Li₃⁷⁺ as a symmetric line: a lower bound from the local energy of a Jastrow function, built term by term from a shortlist

Two electrons move around these fixed nuclei, with positions (x, y, z) in bohr:
  1: charge 3 at (0, 0, 0)
  2: charge 3 at (0, 0, 0.5)
  3: charge 3 at (0, 0, −0.5)
E is the ground-state energy. In atomic units, without the constant repulsion between the nuclei, H = −∇²/2 + V, where ∇ acts on the coordinates of both electrons, u is the distance between them, and V is 1/u plus the sum over electrons and nuclei of −(charge)/(distance). Write Δ for ∇².
A variational calculation with many Gaussians gives −30.261, a little above E (computed). The task is to prove a lower bound without a basis set.

Terms that are alike share a coefficient, and are written as sums:
  Σ is over all the nuclei
  Σ_A is over nucleus 1
  Σ_B is over nuclei 2 and 3
  Σ_K is over the pairs (1, 2) and (1, 3), 0.50 apart
  Σ_L is over the pair (2, 3), 1.0 apart
Inside a sum, a is an electron's distance from the first nucleus and b from the second. So |∇a| = 1 and Δa = 2/a, and c = ∇a·∇b is the cosine of the angle between the directions to the two nuclei. Also r² = x² + y² + z². A term for one electron stands for its sum over both.
Terms for both electrons depend on u and, inside a sum, on the electrons' distances a₁ and a₂ from the nucleus, on Hylleraas's coordinates s = a₁ + a₂ and t = a₁ − a₂, and on the scalar product h of their positions measured from it. In those terms p = a₁a₂, and c is instead h/p, the cosine of the angle between the electrons. Then
  |∇s|² = 2, |∇t|² = 2, |∇u|² = 2, |∇h|² = (s² + t²)/2, ∇s·∇t = 0, ∇s·∇u = s(1 − c)/u, ∇s·∇h = sc, ∇t·∇u = t(1 + c)/u, ∇t·∇h = −tc, ∇u·∇h = −u, Δs = 2s/p, Δt = −2t/p, Δu = 4/u, Δh = 0.
They may also use v = z/√(0.1 + r²) and w = z/(0.1 + r²), with a subscript for the electron.

The local energy of φ = exp(−S) is
  W = Hφ/φ = V + ΔS/2 − |∇S|²/2.
For any state ψ, integration by parts gives ⟨ψ|H − W|ψ⟩ = ∫|∇ψ − ψ∇φ/φ|²/2 ≥ 0, so E ≥ inf W (Barta's inequality). Here S must be finite inside the region. It may have cusps, but no kink across a surface, which would add a delta function to W. W is concave in the coefficients of S, so optimizing them is a convex problem with one constraint for each configuration, and only a few constraints are active. Adding a multiple of f to S changes W at the rate Δf/2 − ∇S·∇f. It can raise the best bound by at most its coefficient times the sum of these rates, weighted by the active constraints' Lagrange multipliers. Limits are for ε → 0⁺. Where W diverges, the constraint is that its leading coefficient is not negative, and the rates are those of that coefficient. The rates use the printed coefficients. Multipliers and optimized values are only computed. The multipliers add up to 1, apart from those where W diverges, and negligible ones are left out. “Proved” means that W ≥ the bound was verified for all configurations by interval arithmetic on boxes, with 1/r as a coordinate far away, and with each pole bounded through its coefficient. In six dimensions that is costly, so only the last S is proved. To keep it affordable, the optimization holds the coefficient of each pole at a nucleus above 0.036, and that of 1/u above 0.15. The proved bound is rounded down, and the gaps and the final percentage come from the printed energies.

Start with S = α Σ_A(a) + β Σ_B(a), a product of orbitals on all the nuclei. W's poles at the nuclei must not be negative, so α ≥ 3 and β ≥ 3. But far away all the ∇a are parallel, so |∇S|² tends to at least 162, and the best bound is only −81. S needs each cusp only near its own nucleus.

The first new term comes from a scan of logarithms and reciprocals of sums over the nuclei, with constants sized from the charges and the variational calculation. Every candidate in turn is added, with all the coefficients roughly optimized, and one is picked by how much of the gap to the computed E it closes, with a penalty for its length. The other candidates shown are sampled afterwards, favouring those that gain, but leaving out any that beat it or nearly tie.

Round 1. About 40 candidates are tried for a term γf, including these:
  f = ln(Σ(exp(−1.5a))), for which, with m for the sum, ∇m = Σ((−1.5 exp(−1.5a))∇a), Δm = Σ((2.25 − 3/a) exp(−1.5a)) and Δf = Δm/m − |∇m|²/m².
  f = ln(Σ(exp(−4a))), for which, with m for the sum, ∇m = Σ((−4 exp(−4a))∇a), Δm = Σ((16 − 8/a) exp(−4a)) and Δf = Δm/m − |∇m|²/m².
  f = ln(1.5 Σ_A(exp(−3a)) + Σ_B(exp(−3a))).
  f = ln(Σ(exp(−2.5a))), for which, with m for the sum, ∇m = Σ((−2.5 exp(−2.5a))∇a), Δm = Σ((6.25 − 5/a) exp(−2.5a)) and Δf = Δm/m − |∇m|²/m².
With all the coefficients optimized again:
  f | best γ | bound
  ln(Σ(exp(−1.5a))) | −4.1 | −32.3
  ln(Σ(exp(−4a))) | −0.72 | −32.1
  ln(1.5 Σ_A(exp(−3a)) + Σ_B(exp(−3a))) | −1.2 | −31.5
  ln(Σ(exp(−2.5a))) | −1.6 | −32.1
Keep ln(1.5 Σ_A(exp(−3a)) + Σ_B(exp(−3a))), so that S = α Σ_A(a) + β Σ_B(a) + γ ln(1.5 Σ_A(exp(−3a)) + Σ_B(exp(−3a))).
Refined further, the optimum has γ ≈ −1.2, β ≈ 0.516 and α ≈ 0.255, and before rounding gives inf W ≈ −31.56 (computed), which leaves a gap of 1.3 to the computed E.
At the optimum, the active constraints are:
  (1) electron 1 at (0.27, 0, −0.22), 0.35 from nucleus 1; electron 2 at (−0.27, 0, 0.22), 0.35 from nucleus 1; u ≈ 0.70: multiplier 0.75
  (2) electron 1 at (−0.02, 0, 0.66), 0.16 from nucleus 2; electron 2 at (0.19, 0, −0.18), 0.26 from nucleus 1; u ≈ 0.87: multiplier 0.25
  (3) electron 1 at (ε, 0, 0), on nucleus 1; electron 2 at (−0.4, 0, 3.1), 2.6 from nucleus 2; u ≈ 3.1: εW → α − 2.31γ − 3 (to three digits), multiplier 1.1

Later terms often gain nothing until others are there, so a larger search, which is not shown, first makes a shortlist. From about 230 simple terms, sized in the same way, it adds many to S, picking each to reduce the mean square of W's shortfall below a goal near the computed E. It then drops the least useful of them until nine are left, and repeats the adding and dropping twice more.
The later rounds go back to the S of round 1, and only decide in what order to add these terms, and when to stop. Each optimizes roughly with every unused one, then fully with the three that look best, and keeps the best of those. Their pairs are tried too, and the best pair is kept instead if it does clearly better and none of the three gains much alone. Only then are the pairs shown, without near-ties. A few other terms are drawn at random for comparison. They are never kept, and are left out if they nearly tie with the best of the three, or beat it.

Round 2. The shortlist has nine candidates for a term δf, and these look best:
  f = Σ_B(1/((0.5 + a₁²)(0.5 + a₂²))).
  f = Σ(ln(0.5 + s + u)), Δf = Σ(4/(u(0.5 + s + u)) + 2s/(p(0.5 + s + u)) − 4/(0.5 + s + u)² − 2s(1 − c)/(u(0.5 + s + u)²)).
  f = Σ(1/((0.1 + a₁²)(0.1 + a₂²))).
Others, for comparison:
  f = Σ_B(t²/(0.3 + s + u)), Δf = Σ_B(4/(0.3 + s + u) − 4t²/(p(0.3 + s + u)) − 4t²(2 + c)/(u(0.3 + s + u)²) − 2st²/(p(0.3 + s + u)²) + 4st²(1 − c)/(u(0.3 + s + u)³) + 8t²/(0.3 + s + u)³).
  f = Σ_K(ln(0.3 + (a − b)²)), Δf = Σ_K(4(a − b)/(a(0.3 + (a − b)²)) − 4(a − b)/(b(0.3 + (a − b)²)) + 4(1 − c)/(0.3 + (a − b)²) + 8(a − b)²(c − 1)/(0.3 + (a − b)²)²).
  f = Σ_L(ln(a² + b²)), Δf = Σ_L(12/(a² + b²) − 4a²/(a² + b²)² − 4b²/(a² + b²)² − 8abc/(a² + b²)²).
With all the coefficients optimized again:
  f | rates at (1), (2), (3) | weighted sum | best δ | bound
  Σ_B(1/((0.5 + a₁²)(0.5 + a₂²))) | 2.4, 1.5, 0 | 2.2 | 0.035 | −31.49
  Σ(ln(0.5 + s + u)) | −7.2, −8.4, 0.15 | −7.3 | −0.068 | −31.24
  Σ(1/((0.1 + a₁²)(0.1 + a₂²))) | 350, 170, 0 | 310 | 0.00086 | −31.31
  Σ_B(t²/(0.3 + s + u)) | 0.65, −2.1, 0 | −0.038 | no gain (meaning under about 1% of what is left to gain)
  Σ_K(ln(0.3 + (a − b)²)) | 11, −4.0, −3.6 | 3.3 | 0.030 | −31.48
  Σ_L(ln(a² + b²)) | 0.64, −3.5, 0 | −0.40 | no gain
Keep Σ(ln(0.5 + s + u)), so that S = α Σ_A(a) + β Σ_B(a) + γ ln(1.5 Σ_A(exp(−3a)) + Σ_B(exp(−3a))) + δ Σ(ln(0.5 + s + u)).
Refined further, the optimum has δ ≈ −0.0674, γ ≈ −1.23, β ≈ 0.518 and α ≈ 0.332, and before rounding gives inf W ≈ −31.24 (computed), which leaves a gap of 0.98.
At the optimum, the active constraints are:
  (1) electron 1 at (0.25, 0, 0.33), 0.30 from nucleus 2; electron 2 at (0.25, 0, −0.33), 0.30 from nucleus 3; u ≈ 0.66: multiplier 0.75
  (2) electron 1 at (0.04, 0, 0.69), 0.19 from nucleus 2; electron 2 at (0.26, 0, −0.23), 0.35 from nucleus 1; u ≈ 0.95: multiplier 0.17
  (3) electron 1 at (−0.28, 0, 0.27), 0.36 from nucleus 2; electron 2 at (0.28, 0, −0.27), 0.36 from nucleus 3; u ≈ 0.78: multiplier 0.08
  (4) electron 1 at (ε², 0, 0), on nucleus 1; electron 2 at (0.8ε, 0, 0.6ε), on nucleus 1; u → 0: ε²W → α − 2.31γ + 2δ − 3 (to three digits), multiplier 1.4

Round 3. The shortlist has eight candidates for a term ηf, and these look best:
  f = (v₁ − v₂)²/(1 + u).
  f = Σ_K((a − b)⁴), Δf = Σ_K(8(a − b)³/a − 8(a − b)³/b + 24(1 − c)(a − b)²).
  f = Σ(1/((0.1 + a₁²)(0.1 + a₂²))).
Others, for comparison:
  f = Σ_B(h²/(0.3 + s)⁴), Δf = Σ_B((s² + t²)/(0.3 + s)⁴ − 8h²s/(p(0.3 + s)⁵) − 16hsc/(0.3 + s)⁵ + 40h²/(0.3 + s)⁶).
  f = z²/(0.3 + r²), Δf = 2/(0.3 + r²) − 14z²/(0.3 + r²)² + 8r²z²/(0.3 + r²)³.
  f = Σ_A(h²/(0.5 + s)⁴), Δf = Σ_A((s² + t²)/(0.5 + s)⁴ − 8h²s/(p(0.5 + s)⁵) − 16hsc/(0.5 + s)⁵ + 40h²/(0.5 + s)⁶).
  f = Σ_B(t²/(1 + u)²), Δf = Σ_B(4/(1 + u)² − 4t²/(p(1 + u)²) − 8t²(2 + c)/(u(1 + u)³) + 12t²/(1 + u)⁴).
With all the coefficients optimized again:
  f | rates at (1), (2), (3), (4) | weighted sum | best η | bound
  (v₁ − v₂)²/(1 + u) | −9.1, −6.5, −3.6, 0 | −8.2 | −0.033 | −31.08
  Σ_K((a − b)⁴) | 0.26, −2.0, 0.23, −1.0 | −1.5 | −0.10 | −31.13
  Σ(1/((0.1 + a₁²)(0.1 + a₂²))) | 250, 220, 320, 0 | 250 | 0.00090 | −31.03
  Σ_B(h²/(0.3 + s)⁴) | −0.081, −0.18, 0.48, 0 | −0.053 | no gain
  z²/(0.3 + r²) | −2.0, −5.4, −0.48, 0 | −2.5 | −0.028 | −31.21
  Σ_A(h²/(0.5 + s)⁴) | 0.13, 0.0095, −0.30, 0 | 0.075 | no gain
  Σ_B(t²/(1 + u)²) | −1.5, −0.63, 0.50, 0 | −1.2 | −0.057 | −31.21
Keep Σ(1/((0.1 + a₁²)(0.1 + a₂²))), so that S = α Σ_A(a) + β Σ_B(a) + γ ln(1.5 Σ_A(exp(−3a)) + Σ_B(exp(−3a))) + δ Σ(ln(0.5 + s + u)) + η Σ(1/((0.1 + a₁²)(0.1 + a₂²))).
Refined further, the optimum has η ≈ 0.000913, δ ≈ −0.0818, γ ≈ −1.24, β ≈ 0.532 and α ≈ 0.335, and before rounding gives inf W ≈ −31.03 (computed), which leaves a gap of 0.77.
At the optimum, the active constraints are:
  (1) electron 1 at (0.27, 0, 0.36), 0.30 from nucleus 2; electron 2 at (0.27, 0, −0.36), 0.30 from nucleus 3; u ≈ 0.72: multiplier 0.665
  (2) electron 1 at (0.06, 0, 0.7), 0.21 from nucleus 2; electron 2 at (0.29, 0, −0.28), 0.36 from nucleus 3; u ≈ 1.0: multiplier 0.21
  (3) electron 1 at (0, 0, 0.16), 0.16 from nucleus 1; electron 2 at (0, 0, −0.16), 0.16 from nucleus 1; u ≈ 0.32: multiplier 0.12
  (4) electron 1 at (0, 0, 0.62), 0.12 from nucleus 2; electron 2 at (0, 0, 0.17), 0.17 from nucleus 1; u ≈ 0.45: multiplier 0.005
  (5) electron 1 at (ε², 0, 0), on nucleus 1; electron 2 at (0.8ε, 0, 0.6ε), on nucleus 1; u → 0: ε²W → α − 2.31γ + 2δ − 3 (to three digits), multiplier 0.74

Round 4. The shortlist has seven candidates for a term ζf, and these look best:
  f = Σ_K((a − b)⁴).
  f = (v₁ − v₂)²/(1 + u).
  f = Σ(t²/(0.5 + u)²), Δf = Σ(4/(0.5 + u)² − 4t²/(p(0.5 + u)²) − 8t²(2 + c)/(u(0.5 + u)³) + 12t²/(0.5 + u)⁴).
Others, for comparison:
  f = Σ(u²/(0.5 + s)³), Δf = Σ(12/(0.5 + s)³ − 12s(1 − c)/(0.5 + s)⁴ − 6su²/(p(0.5 + s)⁴) + 24u²/(0.5 + s)⁵).
  f = Σ_B(u/(0.5 + s)²), Δf = Σ_B(4/(u(0.5 + s)²) − 4s(1 − c)/(u(0.5 + s)³) − 4su/(p(0.5 + s)³) + 12u/(0.5 + s)⁴).
  f = Σ_K(a/(0.1 + b)), Δf = Σ_K(2/(a(0.1 + b)) − 2a/(b(0.1 + b)²) − 2c/(0.1 + b)² + 2a/(0.1 + b)³).
With all the coefficients optimized again:
  f | rates at (1), (2), (3), (4), (5) | weighted sum | best ζ | bound
  Σ_K((a − b)⁴) | 0.46, −1.7, −3.2, −5.3, −1.0 | −1.2 | −0.051 | −30.99
  (v₁ − v₂)²/(1 + u) | −7.3, −5.2, −30, 7.5, 0 | −9.5 | −0.023 | −30.94
  Σ(t²/(0.5 + u)²) | −1.1, 0.82, −9.2, −9.5, 0 | −1.7 | −0.018 | −31.00
  Σ(u²/(0.5 + s)³) | 2.4, −2.0, −2.5, −2.9, 0 | 0.86 | 0.044 | −31.00
  Σ_B(u/(0.5 + s)²) | 1.0, −1.2, 1.4, −7.7, 0 | 0.54 | 0.026 | −31.02
  Σ_K(a/(0.1 + b)) | 1.8, 1.6, 36, −9.4, 3.3 | 8.2 | 0.0014 | −31.02
Keep (v₁ − v₂)²/(1 + u), so that S = α Σ_A(a) + β Σ_B(a) + γ ln(1.5 Σ_A(exp(−3a)) + Σ_B(exp(−3a))) + δ Σ(ln(0.5 + s + u)) + η Σ(1/((0.1 + a₁²)(0.1 + a₂²))) + ζ(v₁ − v₂)²/(1 + u).
Refined further, the optimum has ζ ≈ −0.0238, η ≈ 0.000607, δ ≈ −0.0862, γ ≈ −1.25, β ≈ 0.511 and α ≈ 0.317, and before rounding gives inf W ≈ −30.94 (computed), which leaves a gap of 0.68.
At the optimum, the active constraints are:
  (1) electron 1 at (−0.34, 0, 0.27), 0.41 from nucleus 2; electron 2 at (0.34, 0, −0.27), 0.41 from nucleus 3; u ≈ 0.87: multiplier 0.41
  (2) electron 1 at (0.29, 0, 0.36), 0.32 from nucleus 2; electron 2 at (0.29, 0, −0.36), 0.32 from nucleus 3; u ≈ 0.72: multiplier 0.34
  (3) electron 1 at (0.03, 0, 0.64), 0.14 from nucleus 2; electron 2 at (0.04, 0, 0.14), 0.15 from nucleus 1; u ≈ 0.50: multiplier 0.14
  (4) electron 1 at (0.06, 0, 0.1), 0.12 from nucleus 1; electron 2 at (0.12, 0, 0.4), 0.16 from nucleus 2; u ≈ 0.31: multiplier 0.11
  (5) electron 1 at (ε², 0, 0), on nucleus 1; electron 2 at (0.8ε, 0, 0.6ε), on nucleus 1; u → 0: ε²W → α − 2.31γ + 2δ − 3 (to three digits), multiplier 0.58

Round 5. The shortlist has six candidates for a term κf, and these look best:
  f = Σ(t²/((1 + s)²(1 + u))), Δf = Σ(4/((1 + s)²(1 + u)) − 4t²/(p(1 + s)²(1 + u)) − 4t²(2 + c)/(u(1 + s)²(1 + u)²) + 4t²/((1 + s)²(1 + u)³) − 4st²/(p(1 + s)³(1 + u)) + 4st²(1 − c)/(u(1 + s)³(1 + u)²) + 12t²/((1 + s)⁴(1 + u))).
  f = (w₁ − w₂)²/(0.5 + u).
  f = Σ_K((a − b)⁴).
Another, for comparison:
  f = Σ_K(ln(0.03 + (a − b)²)), Δf = Σ_K(4(a − b)/(a(0.03 + (a − b)²)) − 4(a − b)/(b(0.03 + (a − b)²)) + 4(1 − c)/(0.03 + (a − b)²) + 8(a − b)²(c − 1)/(0.03 + (a − b)²)²).
With all the coefficients optimized again:
  f | rates at (1), (2), (3), (4), (5) | weighted sum | best κ | bound
  Σ(t²/((1 + s)²(1 + u))) | 0.67, 0.32, −0.61, −0.52, 0 | 0.24 | 0.077 | −30.93
  (w₁ − w₂)²/(0.5 + u) | 17, −3.1, 43, 110, 0 | 24 | 0.0022 | −30.91
  Σ_K((a − b)⁴) | 0.44, 0.50, −4.3, −0.59, −1.0 | −0.90 | −0.029 | −30.93
  Σ_K(ln(0.03 + (a − b)²)) | 82, −5.2, −47, −78, −7.1 | 13 | no gain
Some pairs, as κf + νg:
  f | g | best κ, ν | bound
  (w₁ − w₂)²/(0.5 + u) | Σ_K((a − b)⁴) | 0.0020, −0.043 | −30.88
  Σ_K((a − b)⁴) | Σ(t²/((1 + s)²(1 + u))) | −0.026, 0.051 | −30.92
  (w₁ − w₂)²/(0.5 + u) | Σ(t²/((1 + s)²(1 + u))) | 0.0018, 0.037 | −30.90
Keep (w₁ − w₂)²/(0.5 + u) and Σ_K((a − b)⁴), so that S = α Σ_A(a) + β Σ_B(a) + γ ln(1.5 Σ_A(exp(−3a)) + Σ_B(exp(−3a))) + δ Σ(ln(0.5 + s + u)) + η Σ(1/((0.1 + a₁²)(0.1 + a₂²))) + ζ(v₁ − v₂)²/(1 + u) + κ(w₁ − w₂)²/(0.5 + u) + ν Σ_K((a − b)⁴).
Refined further, the optimum has ν ≈ −0.043, κ ≈ 0.00197, ζ ≈ −0.0316, η ≈ 0.000562, δ ≈ −0.0863, γ ≈ −1.23, β ≈ 0.538 and α ≈ 0.322, and before rounding gives inf W ≈ −30.88 (computed), which leaves a gap of 0.62.
At the optimum, the active constraints are:
  (1) electron 1 at (0.116, 0, 0.103), 0.16 from nucleus 1; electron 2 at (0.179, 0, 0.597), 0.20 from nucleus 2; u ≈ 0.50: multiplier 0.43
  (2) electron 1 at (0.29, 0, 0.35), 0.33 from nucleus 2; electron 2 at (0.29, 0, −0.35), 0.33 from nucleus 3; u ≈ 0.70: multiplier 0.32
  (3) electron 1 at (−0.36, 0, 0.22), 0.42 from nucleus 1; electron 2 at (0.36, 0, −0.22), 0.42 from nucleus 1; u ≈ 0.84: multiplier 0.17
  (4) electron 1 at (0, 0, 0.16), 0.16 from nucleus 1; electron 2 at (0, 0, −0.16), 0.16 from nucleus 1; u ≈ 0.32: multiplier 0.06
  (5) electron 1 at (0.17, 0, 0.06), 0.18 from nucleus 1; electron 2 at (0.43, 0, 0.62), 0.45 from nucleus 2; u ≈ 0.62: multiplier 0.02

Round 6. The shortlist has four candidates for a term τf, and these look best:
  f = Σ_B(1/((0.5 + a₁²)(0.5 + a₂²))).
  f = Σ(t²/((1 + s)²(1 + u))).
  f = Σ(t²/(0.5 + u)²).
Others, for comparison:
  f = Σ_L(1/(0.1 + ab)), Δf = Σ_L(−2a/(b(0.1 + ab)²) − 2b/(a(0.1 + ab)²) − 2c/(0.1 + ab)² + 2a²/(0.1 + ab)³ + 2b²/(0.1 + ab)³ + 4abc/(0.1 + ab)³).
  f = Σ_B(u²/(0.3 + s)³), Δf = Σ_B(12/(0.3 + s)³ − 12s(1 − c)/(0.3 + s)⁴ − 6su²/(p(0.3 + s)⁴) + 24u²/(0.3 + s)⁵).
  f = Σ_A(u²/(2 + s)³), Δf = Σ_A(12/(2 + s)³ − 12s(1 − c)/(2 + s)⁴ − 6su²/(p(2 + s)⁴) + 24u²/(2 + s)⁵).
With all the coefficients optimized again:
  f | rates at (1), (2), (3), (4), (5) | weighted sum | best τ | bound
  Σ_B(1/((0.5 + a₁²)(0.5 + a₂²))) | −12, 3.9, 7.9, −15, 4.9 | −3.4 | −0.0065 | −30.86
  Σ(t²/((1 + s)²(1 + u))) | −0.25, 0.32, 0.71, −0.095, −0.45 | 0.10 | no gain
  Σ(t²/(0.5 + u)²) | −7.4, −0.62, 3.4, −9.1, −7.5 | −3.5 | −0.017 | −30.83
  Σ_L(1/(0.1 + ab)) | 31, 28, 22, −32, 18 | 24 | no gain
  Σ_B(u²/(0.3 + s)³) | 0.63, 2.6, −2.4, 3.1, 2.5 | 0.93 | 0.019 | −30.87
  Σ_A(u²/(2 + s)³) | 0.21, 0.089, −0.29, 0.090, 0.18 | 0.078 | 0.27 | −30.86
Some pairs, as τf + ξg:
  f | g | best τ, ξ | bound
  Σ(t²/(0.5 + u)²) | Σ(t²/((1 + s)²(1 + u))) | −0.14, 0.79 | −30.63
  Σ_B(1/((0.5 + a₁²)(0.5 + a₂²))) | Σ(t²/((1 + s)²(1 + u))) | −0.0059, 0.012 | −30.86
  Σ(t²/(0.5 + u)²) | Σ_B(1/((0.5 + a₁²)(0.5 + a₂²))) | −0.030, 0.0079 | −30.83
Keep Σ(t²/(0.5 + u)²) and Σ(t²/((1 + s)²(1 + u))), so that S = α Σ_A(a) + β Σ_B(a) + γ ln(1.5 Σ_A(exp(−3a)) + Σ_B(exp(−3a))) + δ Σ(ln(0.5 + s + u)) + η Σ(1/((0.1 + a₁²)(0.1 + a₂²))) + ζ(v₁ − v₂)²/(1 + u) + κ(w₁ − w₂)²/(0.5 + u) + ν Σ_K((a − b)⁴) + τ Σ(t²/(0.5 + u)²) + ξ Σ(t²/((1 + s)²(1 + u))).
Refined further, the optimum has ξ ≈ 0.791, τ ≈ −0.143, ν ≈ −0.073, κ ≈ 0.00313, ζ ≈ −0.0309, η ≈ 0.000582, δ ≈ −0.128, γ ≈ −1.25, β ≈ 0.539 and α ≈ 0.32, and before rounding gives inf W ≈ −30.63 (computed), which leaves a gap of 0.37.
At the optimum, the active constraints with the largest multipliers, apart from those where W diverges, are:
  (1) electron 1 at (−0.021, 0.185, 0), 0.19 from nucleus 1; electron 2 at (0.706, 0, 0), 0.71 from nucleus 1; u ≈ 0.75: multiplier 0.496
  (2) electron 1 at (0.33, 0, 0.32), 0.38 from nucleus 2; electron 2 at (0.04, 0.32, −0.32), 0.37 from nucleus 3; u ≈ 0.77: multiplier 0.35
  (3) electron 1 at (0, 0, −0.23), 0.23 from nucleus 1; electron 2 at (0, 0, 0.23), 0.23 from nucleus 1; u ≈ 0.46: multiplier 0.08
  (4) electron 1 at (0.02, 0.14, 0), 0.14 from nucleus 1; electron 2 at (0.14, 0, 0), 0.14 from nucleus 1; u ≈ 0.18: multiplier 0.07

Round 7. The shortlist has two candidates for a term θf:
  f = Σ_L(1/(0.03 + ab)), Δf = Σ_L(−2a/(b(0.03 + ab)²) − 2b/(a(0.03 + ab)²) − 2c/(0.03 + ab)² + 2a²/(0.03 + ab)³ + 2b²/(0.03 + ab)³ + 4abc/(0.03 + ab)³).
  f = Σ_B(1/((0.5 + a₁²)(0.5 + a₂²))).
Others, for comparison:
  f = Σ_A(u²/(0.3 + s + u)²), Δf = Σ_A(12/(0.3 + s + u)² − 8s(1 − c)/(0.3 + s + u)³ − 24u/(0.3 + s + u)³ − 4su²/(p(0.3 + s + u)³) + 12su(1 − c)/(0.3 + s + u)⁴ + 24u²/(0.3 + s + u)⁴).
  f = Σ_B(ln(2 + s + u)), Δf = Σ_B(4/(u(2 + s + u)) + 2s/(p(2 + s + u)) − 4/(2 + s + u)² − 2s(1 − c)/(u(2 + s + u)²)).
With all the coefficients optimized again:
  f | best θ | bound
  Σ_L(1/(0.03 + ab)) | −0.00015 | −30.59
  Σ_B(1/((0.5 + a₁²)(0.5 + a₂²))) | 0.022 | −30.57
  Σ_A(u²/(0.3 + s + u)²) | −0.13 | −30.62
  Σ_B(ln(2 + s + u)) | −0.15 | −30.60
Keep Σ_B(1/((0.5 + a₁²)(0.5 + a₂²))), so that S = α Σ_A(a) + β Σ_B(a) + γ ln(1.5 Σ_A(exp(−3a)) + Σ_B(exp(−3a))) + δ Σ(ln(0.5 + s + u)) + η Σ(1/((0.1 + a₁²)(0.1 + a₂²))) + ζ(v₁ − v₂)²/(1 + u) + κ(w₁ − w₂)²/(0.5 + u) + ν Σ_K((a − b)⁴) + τ Σ(t²/(0.5 + u)²) + ξ Σ(t²/((1 + s)²(1 + u))) + θ Σ_B(1/((0.5 + a₁²)(0.5 + a₂²))).
Refined further, the optimum has θ ≈ 0.0217, ξ ≈ 0.777, τ ≈ −0.144, ν ≈ −0.111, κ ≈ 0.00391, ζ ≈ −0.0343, η ≈ 0.000331, δ ≈ −0.128, γ ≈ −1.22, β ≈ 0.594 and α ≈ 0.361, and before rounding gives inf W ≈ −30.57 (computed), which leaves a gap of 0.31.
The search went on, but no later round gained much, so the rest of the shortlist is left unused.

With the coefficients rounded one at a time, optimizing the rest again, and with room left for the interval arithmetic,
  S = 0.362 Σ_A(a) + 0.59 Σ_B(a) − 1.22 ln(1.5 Σ_A(exp(−3a)) + Σ_B(exp(−3a))) − 0.126 Σ(ln(0.5 + s + u)) + 0.0004 Σ(1/((0.1 + a₁²)(0.1 + a₂²))) − 0.032(v₁ − v₂)²/(1 + u) + 0.0038(w₁ − w₂)²/(0.5 + u) − 0.11 Σ_K((a − b)⁴) − 0.15 Σ(t²/(0.5 + u)²) + 0.8 Σ(t²/((1 + s)²(1 + u))) + 0.02 Σ_B(1/((0.5 + a₁²)(0.5 + a₂²)))
is proved to give E ≥ −30.61. Without the electrons' repulsion the energy would be −32.43 (computed), so the bound recovers about 84% of what the repulsion adds.